Choosing operators to bound an ionization energy: 5 electrons in 5 orbitals of the radical [OH][GeH2] with its Ge–O–H3 angle at 75°

The radical GeH₃O (SMILES [OH][GeH2]), with its Ge–O–H3 angle set to 75°. Bond lengths in Å: O–Ge 1.77; O–H3 0.95. We keep 5 electrons in 5 localized ROHF/def2-SVP orbitals of the doublet, and freeze the other 38. Filled in the mean field: 1 = σ(O–H3), 2 = σ(O–Ge). Half filled: 3 = sp(Ge). Empty: 4 = σ*(O–Ge), 5 = σ*(O–H3).

Let a_p and b_p remove an up and a down electron from orbital p, and E_pq = a_p†a_q + b_p†b_q. Then H = Σ h_pq E_pq + ½ Σ (pq|rs) (E_pq E_rs − δ_qr E_ps) is defined by these rounded integrals, with h_pq = h_qp and (pq|rs) = (qp|rs) = (rs|pq). Any others are set to zero. That can drop small repulsion integrals, apart from their mean field, which we add to h. With that and the rounding, this H is only a model of the active space. Energies are in millihartree.
h11 = −3294, h22 = −2775, h33 = −1462, h44 = −1581, h55 = −1912, h12 = −203, h13 = 108, h14 = −179, h15 = −302, h23 = 86, h24 = −280, h25 = 53, h34 = 191, h35 = 55, h45 = −106
(11|11) = 828, (11|22) = 599, (11|33) = 273, (11|44) = 398, (11|55) = 703, (22|22) = 708, (22|33) = 280, (22|44) = 435, (22|55) = 526, (33|33) = 397, (33|44) = 319, (33|55) = 253, (44|44) = 380, (44|55) = 353, (55|55) = 689
(12|12) = 60, (13|13) = 9, (14|14) = 28, (15|15) = 162, (23|23) = 9, (24|24) = 81, (25|25) = 40, (34|34) = 30, (35|35) = 4, (45|45) = 11
(11|12) = −13, (11|13) = −49, (11|14) = 83, (11|15) = 67, (11|23) = −29, (11|24) = 91, (11|34) = −59, (11|35) = −17, (11|45) = 15, (22|12) = 42, (22|13) = −35, (22|14) = 53, (22|15) = 124, (22|23) = −41, (22|24) = 123, (22|25) = −41, (22|34) = −53, (22|35) = −15, (22|45) = 5, (33|12) = 23, (33|13) = 9, (33|14) = −9, (33|15) = 9, (33|23) = 12, (33|24) = −21, (33|25) = 4, (33|35) = 12, (33|45) = −5, (44|12) = 38, (44|13) = −10, (44|14) = 14, (44|15) = 51, (44|23) = −10, (44|24) = 23, (44|25) = −6, (44|34) = −16, (44|35) = −3, (55|12) = −38, (55|13) = −35, (55|14) = 61, (55|15) = 5, (55|23) = −23, (55|24) = 82, (55|34) = −48, (55|35) = −12
(12|13) = −2, (12|14) = 5, (12|15) = 15, (12|23) = −3, (12|25) = 18, (12|34) = −6, (12|35) = −3, (12|45) = 12, (13|14) = −13, (13|15) = −15, (13|23) = 6, (13|24) = −16, (13|34) = 2, (13|35) = 5, (13|45) = −4, (14|15) = 25, (14|23) = −9, (14|24) = 31, (14|25) = 4, (14|34) = −5, (14|35) = −6, (14|45) = 10, (15|23) = −16, (15|24) = 56, (15|25) = −48, (15|34) = −10, (15|35) = −12, (15|45) = 18, (23|24) = −20, (23|25) = 5, (23|35) = 3, (23|45) = −3, (24|25) = −23, (24|34) = −12, (24|35) = −9, (24|45) = 7, (25|45) = 5, (34|45) = −2, (35|45) = −4

Let E₁ be the lowest energy of this finite-basis H for 5 electrons with total spin 1/2 (sector 1), and E₂ that for 4 electrons with total spin 0 (sector 2), in the same orbitals. To bound E₂ − E₁ we need both energies from both sides. ⟨H⟩ is linear in the moments γ_pq = ⟨E_pq⟩ and Γ(pq|rs) = ⟨E_pq E_rs⟩ − δ_qr γ_ps, the spin-free one- and two-electron reduced density matrices (RDMs). As H is real, we can take the state to be real, with γ_pq = γ_qp and Γ(pq|rs) = Γ(rs|pq) = Γ(qp|sr). Minimizing ⟨H⟩ over all values of the moments that meet a chosen set of necessary conditions is a semidefinite program, and gives a lower bound (the variational 2-RDM method, or bootstrap).

Our operators are the excitations E_pq, the triplet excitations M_pq = √6 b_p†a_q, the singlet pairs S_pq = b_q a_p + b_p a_q, the triplet pairs T_pq = √6 a_q a_p, the hole pairs S† and T†, and c_p = √2 a_p and c†. The square roots only clear fractions. Averaging a state over all directions of its spin leaves γ and Γ unchanged, so we always do so, for trial states too. Then γ and Γ determine the averages of our operators' products. Normal ordering gives
⟨S_pq†S_rs⟩ = Γ(pr|qs) + Γ(ps|qr)
⟨T_pq†T_rs⟩ = Γ(pr|qs) − Γ(ps|qr)
For holes, add 2δ_pq w_rs + 2δ_rs w_pq − δ_ps w_rq − δ_rq w_ps to each Γ(pq|rs), where w = δ − γ.

The N-representability conditions that we impose are:
- Sum rules, two for the number of electrons and one for the total spin: in sector 1, Σ γ_pp = 5, Σ_r Γ(pq|rr) = 4γ_pq and Σ Γ(pq|qp) = −4, and in sector 2, Σ γ_pp = 4, Σ_r Γ(pq|rr) = 3γ_pq and Σ_r Γ(pr|rq) = 0.
- Box bounds: 0 ≤ γ_pp ≤ 2, 0 ≤ Γ(pp|qq) ≤ 4, and any other γ is within ±1 and Γ within ±2.
- ⟨A†A⟩ ≥ 0 for each single operator A above.
- The square O†O has ⟨O†O⟩ ≥ 0 for every real combination O of the operators in a chosen basis, so that their moment matrix ⟨A†B⟩ is positive semidefinite. It has a block for each type of operator, and the constant 1 counts as type E. Complete blocks give the P (S, T), Q (S†, T†) and G (E, M) conditions.

This H is small enough to diagonalize, so we do that first. To make a trial state for each sector, we take the main kets of its exact lowest state, and optimize and round their amplitudes. Each trial state, which we don't normalize, gives an upper bound. In its kets, pq creates the singlet pair a_p†b_q† + a_q†b_p†, pp creates a_p†b_p†, and a lone p creates a_p†.
ψ₁ = 500|11 22 3⟩ − 36|22 55 3⟩ − 26|11 44 3⟩ − 15|12 55 3⟩ − 12|11 55 3⟩ − 10|15 24 3⟩ − 7|11 24 3⟩ − 7|11 33 4⟩ + 7|12 44 3⟩ − 6|11 44 2⟩ + 6|11 45 3⟩ − 6|22 45 3⟩ − 5|22 44 3⟩ − 4|15 33 2⟩ − 4|22 33 5⟩ + 3|11 24 5⟩ + 3|12 33 4⟩ − 3|22 33 4⟩ + 3|22 35 1⟩ − 3|22 45 1⟩ − 3|22 55 1⟩ + 3|44 55 3⟩ + 2|12 45 3⟩ − 2|15 44 3⟩
Its energy is U₁ ≈ −8728.353, and its correlation energy, counted from its first ket, is 28. The orbitals hold 1.98, 1.99, 1.00, 0.01 and 0.02 electrons.

ψ₂ = 500|11 22⟩ − 35|22 55⟩ − 29|11 44⟩ + 27|11 23⟩ − 23|11 24⟩ − 15|12 55⟩ − 12|11 55⟩ + 11|11 34⟩ − 11|15 24⟩ + 7|11 45⟩ + 7|12 44⟩ − 6|11 33⟩ + 6|15 23⟩ − 6|22 45⟩ − 5|22 44⟩ + 4|22 35⟩ − 3|12 34⟩ + 3|15 22⟩ + 3|22 34⟩ + 3|44 55⟩ − 2|11 35⟩ + 2|12 45⟩
Its energy is U₂ ≈ −8359.064, and its correlation energy, counted from its first ket, is 33. The orbitals hold 1.98, 1.97, 0.01, 0.02 and 0.02 electrons. We also solve each sector with complete blocks beforehand, and use those bounds and the exact energies to decide when to stop.

Each sector's gap is its U minus its lower bound, a gain is a rise of that bound, and the window on E₂ − E₁ is the sum of the two gaps. We use one basis for both sectors. We start with these operators in the basis:
Complete blocks: E, M, S†
The bounds are then −8733.57 and −8361.084.

At each step we look for single operators or groups of up to three that would rule out either sector's minimizer, and shortlist them by cheap estimates that use the trial states. We try each candidate by solving both sectors again, and keep the one that narrows the window most per operator. Those that we show or work through are picked afterwards: the winner, the best for each sector alone, and a sample that favours the better ones. We give each with the lowest eigenvalue that its block would have at each sector's minimizer. It can gain only where that is negative. Choices are made before rounding, and ties or very near ties are broken arbitrarily. Gains, losses and computed bounds follow from the rounded gaps, so a very small gain or loss shows as zero. Moments, matrix entries, weights and other diagnostics are each rounded from unrounded values, so they can disagree in the last digits, or show as zero when small. Numbers are computed in floating point unless they are called proved. Proved bounds are rounded outwards, and their differences come from the printed numbers. By the minimizer we mean the optimal moments, taken near their analytic centre if they aren't unique.

The dual solution is a certificate: it writes ⟨H⟩ as the bound plus nonnegative terms, such as weighted squares. A term's slack is its value in ψ, so the slacks add up to the gap and show where the bound, or ψ, falls short. In a tight certificate, an operator's square can therefore have a large weight only if the operator nearly annihilates ψ. A certificate's split into squares isn't unique, so squares that we quote in different places can come from different splits.

Step 1. The gaps are 5.22 and 2.020. We try 19 candidates, and show 9.
Sector 1. Slack in each block or other part of the certificate, leaving out any that rounds to zero: E 2.9, M 1.5, S† 0.8.
Sector 1. Terms with most slack, taking at most one from each block: the square of E11 + 0.92 E22 − 0.87 E34 − 3.83 + … with weight 74 has 1.1; the square of M22 − 0.74 M34 + 0.73 M11 + 0.69 M44 + … with weight 31 has 1.0.
Sector 1. The off-diagonal moments that lower the minimizer's energy most, relative to ψ₁, are Γ(34|34) = −0.11 (0.00 in ψ₁; coefficient 30 in ⟨H⟩, counting every term with this moment), Γ(24|24) = −0.134 (−0.103 in ψ₁; coefficient 81 in ⟨H⟩), Γ(15|24) = −0.098 (−0.087 in ψ₁; coefficient 112 in ⟨H⟩) and Γ(15|15) = −0.150 (−0.143 in ψ₁; coefficient 162 in ⟨H⟩).
Sector 2. Slack by part: single operators 0.01, E 1.23, M 0.35, S† 0.43.
The minimizer in sector 1 has this moment matrix. For A = T12† and B = T45†,
⟨A†A⟩ = 6 − 3γ11 − 3γ22 + Γ(11|22) − Γ(12|21) = 0.00255
⟨A†B⟩ = Γ(14|25) − Γ(15|24) = 0.1290, ⟨B†B⟩ = 6 − 3γ44 − 3γ55 + Γ(44|55) − Γ(45|54) = 5.90
So O = A − 0.02B has ⟨O†O⟩ = −0.00025, against 0.00048 in ψ₁.
add | eigenvalue in sector 1 | in sector 2 | gain in sector 1 | in sector 2
S22, S33, S44 | −0.22 | −0.0034 | 1.99 | 0.028
S23, S33 | 0.0024 | −0.0011 | 0.00 | 0.023
S23, S33, S45 | −0.014 | −0.0016 | 0.01 | 0.031
S33, S44 | −0.21 | −0.00013 | 1.90 | 0.002
S33, S45 | −0.014 | −0.00022 | 0.01 | 0.001
T14, T15, T25 | −0.000045 | −0.00056 | 0.00 | 0.006
T15, T24, T25 | −0.0019 | −0.0038 | 0.02 | 0.259
T12†, T45† | −0.00027 | 0.0063 | 0.00 | 0.000
T13†, T14†, T24† | −0.0030 | 0.020 | 0.05 | 0.000
We keep S33 and S44. Since S44 takes an electron from the nearly empty σ*(O–Ge), it nearly annihilates ψ₁, and its square averages to only 0.013 there. The new certificate in sector 1 has S44 in the square of S33 + 0.64 S44, with weight 11, and its cross terms with S44 supply 27 of the coefficient 30 of Γ(34|34) in ⟨H⟩.

Step 2. The gaps are 3.32 and 2.018. We try 20 candidates, and show 10.
The minimizer in sector 1 has Γ(34|35) = 0.020 (0.000 in ψ₁; coefficient 0 in ⟨H⟩), Γ(33|33) = 0.004, Γ(44|55) = 0.013 and Γ(45|54) = −0.004. For O = S33 − S45,
⟨O†O⟩ = 2Γ(33|33) + [Γ(44|55) + Γ(45|54)] − 4Γ(34|35) = 0.008 + 0.009 − 0.080 = −0.063, against 0.0049 in ψ₁.
add | eigenvalue 1 | eigenvalue 2 | gain 1 | gain 2
S11, S22 | −0.0086 | −0.0063 | 0.11 | 0.080
S11, S22, S55 | −0.064 | −0.017 | 0.25 | 0.205
S15 | −0.000003 | −0.000031 | 0.00 | 0.000
S22 | −0.0067 | −0.0038 | 0.09 | 0.026
S24 | −0.00037 | −0.0014 | 0.00 | 0.014
S34 | −0.0060 | −0.00056 | 0.17 | 0.007
S45 | −0.033 | −0.00018 | 0.04 | 0.002
T15, T24, T25 | −0.0048 | −0.0038 | 0.17 | 0.259
T15, T25 | −0.0016 | −0.00056 | 0.02 | 0.006
T14†, T15†, T24† | −0.0019 | 0.0027 | 0.05 | 0.000
We keep S34, which takes a singlet pair from sp(Ge) and σ*(O–Ge). Since S34 takes an electron from the nearly empty σ*(O–Ge), it nearly annihilates ψ₁, and its square averages to only 0.0050 there. The new certificate in sector 1 has S34 in the square of S34 + 0.65 S33 + 0.39 S44, with weight 28.

Step 3. The gaps are 3.15 and 2.011. We try 19 candidates, and show 5.
The minimizer in sector 2 has Γ(13|23) = −0.010 (0.000 in ψ₂; coefficient 12 in ⟨H⟩). For A = S33, B = S34 and C = S12,
⟨A†A⟩ = 2Γ(33|33) = 0.00016
⟨A†B⟩ = 2Γ(33|34) = −0.00077, ⟨B†B⟩ = Γ(33|44) + Γ(34|43) = 0.004
⟨A†C⟩ = 2Γ(13|23) = −0.0202, ⟨B†C⟩ = Γ(13|24) + Γ(14|23) = 0.026, ⟨C†C⟩ = Γ(11|22) + Γ(12|21) = 1.96
So O = A + 0.1B + 0.01C has ⟨O†O⟩ = −0.00011, against 0.00062 in ψ₂.
add | eigenvalue 1 | eigenvalue 2 | gain 1 | gain 2
S11, S22, S55 | −0.057 | −0.017 | 0.21 | 0.219
S12 | −0.000017 | −0.00011 | 0.00 | 0.002
S23 | −0.0020 | −0.0021 | 0.06 | 0.028
S45 | −0.043 | −0.00017 | 0.06 | 0.001
T15, T24, T25 | −0.0040 | −0.0036 | 0.12 | 0.258
We keep S11, S22 and S55. To see why S55 and S11 go together, note that S55|22 55⟩ = S11|11 22⟩. These kets have amplitudes −35 and 500 in ψ₂, so they cancel in S55 + 0.07 S11. Its square averages to 0.010 in ψ₂, against 0.028 for S55 alone. The new certificate in sector 2 has S11 in the square of S44 + 0.48 S55 − 0.48 S34 + 0.06 S11 + …, with weight 20, and its cross terms with S11 supply 4.9 of the coefficient 28 of Γ(14|14) in ⟨H⟩.

Step 4. The gaps are 2.940 and 1.792. We try 15 candidates, and show 6.
The minimizer in sector 1 has Γ(23|34) = 0.06 (0.01 in ψ₁; coefficient 0 in ⟨H⟩) and Γ(34|43) = −0.0068 (−0.0050 in ψ₁; coefficient 30 in ⟨H⟩). For A = S34, B = S44 and C = S23,
⟨A†A⟩ = Γ(33|44) + Γ(34|43) = 0.00247
⟨A†B⟩ = 2Γ(34|44) = −0.0044, ⟨B†B⟩ = 2Γ(44|44) = 0.0205
⟨A†C⟩ = Γ(23|34) + Γ(24|33) = 0.0344, ⟨B†C⟩ = 2Γ(24|34) = 0.042, ⟨C†C⟩ = Γ(22|33) + Γ(23|32) = 1.00
So O = A + 0.3B − 0.05C has ⟨O†O⟩ = −0.00053, against 0.0079 in ψ₁.
add | eigenvalue 1 | eigenvalue 2 | gain 1 | gain 2
S12 | −0.0019 | −0.0033 | 0.048 | 0.085
S15 | −0.000080 | −0.000071 | 0.001 | 0.001
S23 | −0.0042 | −0.000067 | 0.082 | 0.001
S24 | −0.00053 | −0.00011 | 0.005 | 0.001
T15, T24, T25 | −0.0047 | −0.0047 | 0.156 | 0.535
T14†, T15†, T24† | −0.0034 | 0.0012 | 0.185 | 0.000
We keep T15, T24 and T25. The new certificate in sector 2 has T25 in the square of T15 + 0.77 T24 − 0.6 T25, with weight 92.

Step 5. The gaps are 2.784 and 1.257. We try 21 candidates, and show 5.
Sector 1. Terms with most slack: the square of E11 + 0.98 E55 + 0.53 E15 − 2.96 + … with weight 393 has 0.5; the square of M44 + 0.96 M22 + 0.75 M12 + 0.65 M21 + … with weight 25 has 0.35; the square of S24† + 0.89 S22† + 0.79 S15† + 0.5 S14† + … with weight 22 has 0.16.
The minimizer in sector 2 has Γ(12|54) = −0.0015 (0.0001 in ψ₂; coefficient 24 in ⟨H⟩) and Γ(11|45) = −0.0091 (−0.0056 in ψ₂; coefficient 30 in ⟨H⟩). For A = T24, B = T15, C = T14 and D = T25,
⟨A†A⟩ = Γ(22|44) − Γ(24|42) = 0.0022
⟨A†B⟩ = Γ(12|54) − Γ(14|52) = 0.0016, ⟨B†B⟩ = Γ(11|55) − Γ(15|51) = 0.0099
⟨A†C⟩ = Γ(12|44) − Γ(14|42) = −0.0098, ⟨B†C⟩ = Γ(11|45) − Γ(14|51) = −0.0163, ⟨C†C⟩ = Γ(11|44) − Γ(14|41) = 0.040
⟨A†D⟩ = Γ(22|45) − Γ(24|52) = 0.0056, ⟨B†D⟩ = Γ(12|55) − Γ(15|52) = 0.0187, ⟨C†D⟩ = Γ(12|45) − Γ(15|42) = −0.023, ⟨D†D⟩ = Γ(22|55) − Γ(25|52) = 0.038
So O = A + 0.9B + 0.4C − 0.3D has ⟨O†O⟩ = −0.0046, against 0.0022 in ψ₂.
add | eigenvalue 1 | eigenvalue 2 | gain 1 | gain 2
S14 | −0.00018 | −0.000056 | 0.002 | 0.001
S23 | −0.0052 | −0.00033 | 0.116 | 0.008
S25 | −0.0022 | −0.000069 | 0.017 | 0.002
S35 | −0.0028 | −0.0010 | 0.015 | 0.021
T14 | −0.000037 | −0.0021 | 0.002 | 0.158
We keep T14, which takes a triplet pair from σ(O–H3) and σ*(O–Ge).

With 10 operators added, the gaps are 2.782 and 1.099. We stop here, because little is left to gain in this way. Complete blocks would leave 2.096 and 0.986. This is what each of the earlier choices is now worth:
operators | loss in sector 1 if removed | in sector 2
S33, S44 | 2.41 | 0.465
S34 | 0.115 | 0.051
S11, S22, S55 | 0.25 | 0.623
T15, T24, T25 | 0.158 | 0.693

The sum-of-squares certificate for the conditions that we chose, rounded to rational numbers and verified in exact arithmetic, proves E₁ ≥ −8731.136. These are some of its main squares:
weight | operator | slack
478 | E15 + 0.35 E11 + 0.33 E55 − 1.09 + … | 0.23
348 | E11 + 0.98 E55 + 0.49 E22 − 2.98 + … | 0.41
197 | E24 + 0.4 E14 + 0.3 E22 − 0.57 + … | 0.20
114 | M15 + 0.57 M55 + 0.39 M11 − 0.27 M25 + … | 0.18
The sum E11 + E55 counts the electrons in σ(O–H3) and σ*(O–H3) together, and that number fluctuates much less than its parts: its variance is 0.0058 in ψ₁, against 0.027 for E11 alone.

The sum-of-squares certificate for the conditions that we chose, rounded to rational numbers and verified in exact arithmetic, proves E₂ ≥ −8360.164. These are some of its main squares:
weight | operator | slack
506 | E15 − 0.21 E25 + 0.19 E22 − 0.49 + … | 0.23
236 | E24 + 0.45 E14 + 0.38 E11 − 1.11 + … | 0.13
142 | E55 + 0.89 E11 − 0.88 E12 − 1.69 + … | 0.16
99 | M15 + 0.33 M24 − 0.33 M25 − 0.2 M22 + … | 0.04
The sum E11 + E55 counts the electrons in σ(O–H3) and σ*(O–H3) together, and that number fluctuates much less than its parts: its variance is 0.0060 in ψ₂, against 0.032 for E55 alone.

With the trial states, we have proved −8731.136 ≤ E₁ ≤ −8728.353 and −8360.164 ≤ E₂ ≤ −8359.064, and so 368.189 ≤ E₂ − E₁ ≤ 372.072. In particular, sector 1 is the lower. This holds for this rounded H, and is not a bound for the real molecule. Our earlier diagonalization gave E₂ − E₁ ≈ 369.233.